⁹⁶Pd in the f5/2–p3/2–p1/2–g9/2 shell model with a contact force, spin 2

⁹⁶Pd is modelled as 18 protons outside an inert ⁷⁸Ni core, in the finite basis of the orbits 0f5/2, 1p3/2, 1p1/2 and 0g9/2 at ε = 0, 1.1, 2.5 and 4 MeV. They interact only through the contact force −C b³ δ(r₁ − r₂), for oscillator orbitals of length b, with C = 80 MeV. Bound E, the lowest of the 85 levels with spin I = 2 and either parity.

Bounds are rounded outwards (lower ones down, upper ones up). Gaps come from the printed numbers, and each set of other percentages is rounded to sum to 100%, counting any unlisted rest.

Some diagonal elements of the interaction V, in MeV:
p3/2–p3/2, J = 0, 2: −2.88, −0.58
p3/2–p1/2, J = 1, 2: 0, −1.15
p3/2–g9/2, J = 3…6: −0.97, 0, −0.31, 0
p1/2–p1/2, J = 0: −1.44
p1/2–g9/2, J = 4, 5: 0, −0.46
g9/2–g9/2, J = 0, 2, 4, 6, 8: −3.83, −0.93, −0.48, −0.29, −0.15
Between J = 0 pairs in f5/2, p3/2, p1/2, g9/2, V ≈ [−2.92, −1.34, −0.95, −3.14; −1.34, −2.88, −2.04, −1.61; −0.95, −2.04, −1.44, −1.14; −3.14, −1.61, −1.14, −3.83].

Average over all determinants of (f5/2)⁶ (p3/2)⁴ (p1/2)² (g9/2)⁶. Pair counts times means of the unrounded V are 15·(−0.584) for f5/2–f5/2, 24·(−0.274) for f5/2–p3/2, 12·(−0.274) for f5/2–p1/2, 36·(−0.405) for f5/2–g9/2, 6·(−0.960) for p3/2–p3/2, 8·(−0.720) for p3/2–p1/2, 24·(−0.255) for p3/2–g9/2, 1·(−1.441) for p1/2–p1/2, 12·(−0.255) for p1/2–g9/2 and 15·(−0.425) for g9/2–g9/2. With Σε = 33.4, this centroid, taken without regard to spin, is −28.32.

H is the sum over 153 pairs of V + (ε₁ + ε₂)/17, whose lowest eigenvalues are at least −7.992 (J = 0⁺), −2.450 (J = 2⁺), −2.440 (J = 0⁺), −1.057 (J = 2⁺), −1.000 (J = 4⁺), −0.956 (J = 7⁻), −0.820 (J = 3⁻), −0.798 (J = 5⁻), −0.193 (J = 2⁺) and −0.152 (J = 4⁺). So E ≥ 153·(−7.992) ≥ −1222.78. By Yang's bound one pair state holds at most 18·6/(2·22) = 27/11 pairs, so filling the multiplets gives E ≥ (27/11)·(−7.992) + (135/11)·(−2.450) + (27/11)·(−2.440) + (135/11)·(−1.057) + (243/11)·(−1.000) + (405/11)·(−0.956) + (189/11)·(−0.820) + 27·(−0.798) + (135/11)·(−0.193) + (90/11)·(−0.152) ≥ −165.19.

Minimizing ⟨H⟩ over two-body density matrices that obey necessary conditions gives a lower bound. Coupled to good angular momentum, the matrix has 65 entries, with ⟨I²⟩ = 6 (which fixes the spin only on average). D, Q and G require ⟨O†O⟩ ≥ 0 for O = aa, a†a† and a†a, and T1 and T2 require ⟨O†O + OO†⟩ ≥ 0 for a†a†a† and a†a†a, in blocks labelled by the rank and parity of O. Where a row's optimum clearly violates a block not yet imposed, one is named.
conditions | blocks, largest size | E ≥ | gap | violated eigenvalue | time
D | 13, 6 | −773.23 | 20087% | G(1⁺): −25 | 20 ms
DQ | 26, 6 | −53.32 | 578% | G(1⁺): −0.54 | 40 ms
DG | 29, 9 | −37.16 | 140% | Q(0⁺): −0.42 | 60 ms
DQG | 42, 9 | −36.42 | 120% | T2(3/2⁺): −0.047 | 60 ms
+T1 | 63, 16 | −36.42 | 120% | T2(3/2⁺): −0.047 | 0.2 s
+T2 | 88, 50 | −36.22 | 114% | – | 0.9 s
From above, diagonalization in the better parity sector (317 states, 80 ms) gives −32.01. So −36.22 ≤ E ≤ −32.01 MeV, with the lower bound from the +T2 row, whose own certificate isn't printed. Gaps to that upper bound are shares of 3.69 MeV, the trial state's gain below the centroid.

In the trial state, the DQG certificate's squares make up its gap of 4.41 MeV (G 99%, Q 1%). Of its 16 G blocks, these matter most. Listed, from unrounded values, are the lowest eigenvalue at the DQ optimum, the MeV lost if the block is dropped, its squares' value in the trial state, and the main transitions in its leading square.
block | eigenvalue | loss | value | transitions
(1⁺) | −0.54 | 0.73 | 0.09 | 50% f5/2→f5/2, 11% p3/2→f5/2, 10% f5/2→p3/2
(3⁺) | −0.36 | 0.17 | 0.57 | 68% f5/2→f5/2, 9% p1/2→f5/2, 6% p3/2→f5/2
(2⁻) | −0.14 | 0.10 | 0.21 | 87% g9/2→f5/2, 13% f5/2→g9/2
(4⁻) | −0.24 | 0.048 | 0.44 | 47% g9/2→f5/2, 28% g9/2→p1/2, 9% g9/2→p3/2
(3⁻) | −0.20 | 0.019 | 0.20 | 45% g9/2→f5/2, 41% g9/2→p3/2, 7% p3/2→g9/2
(5⁺) | −0.20 | 0.017 | 2.55 | 100% g9/2→g9/2
(5⁻) | −0.24 | 0.012 | 0.18 | 70% g9/2→f5/2, 12% g9/2→p1/2, 11% f5/2→g9/2

The orbits' occupations (uncertified), and the number of pairs in the fullest J = 0 state:
optimum | f5/2 | p3/2 | p1/2 | g9/2 | pairs
DQ | 5.41 | 3.28 | 1.46 | 7.85 | 4.83
DQG | 5.68 | 3.78 | 1.82 | 6.73 | 2.18
+T1 | 5.68 | 3.78 | 1.82 | 6.73 | 2.18
+T2 | 5.69 | 3.79 | 1.82 | 6.71 | 2.14
diagonalization | 5.83 | 3.87 | 1.89 | 6.41 | 1.26

The lowest level of each of these spins, with the same H, has these two lower bounds and upper bound:
I | DQG | +T2 | E ≤
0 | −36.58 | −36.51 | −36.49
2 | −36.42 | −36.22 | −32.01
4 | −36.01 | −35.46 | −31.39
6 | −35.36 | −34.19 | −31.15
8 | −34.29 | −32.42 | −31.02
10 | −32.33 | −30.13 | −27.81
Above the I = 0 level, I = 2 lies at 0.27 to 4.50, I = 4 lies at 1.03 to 5.12 and I = 6 lies at 2.30 to 5.36 MeV, and I = 8 and 10 lie above it too. A mixture of the I = 0 and 8 trial states has the same ⟨I²⟩ as I = 2 and an energy of at most −36.03, so no further positivity condition could lift that spin's bound above that energy.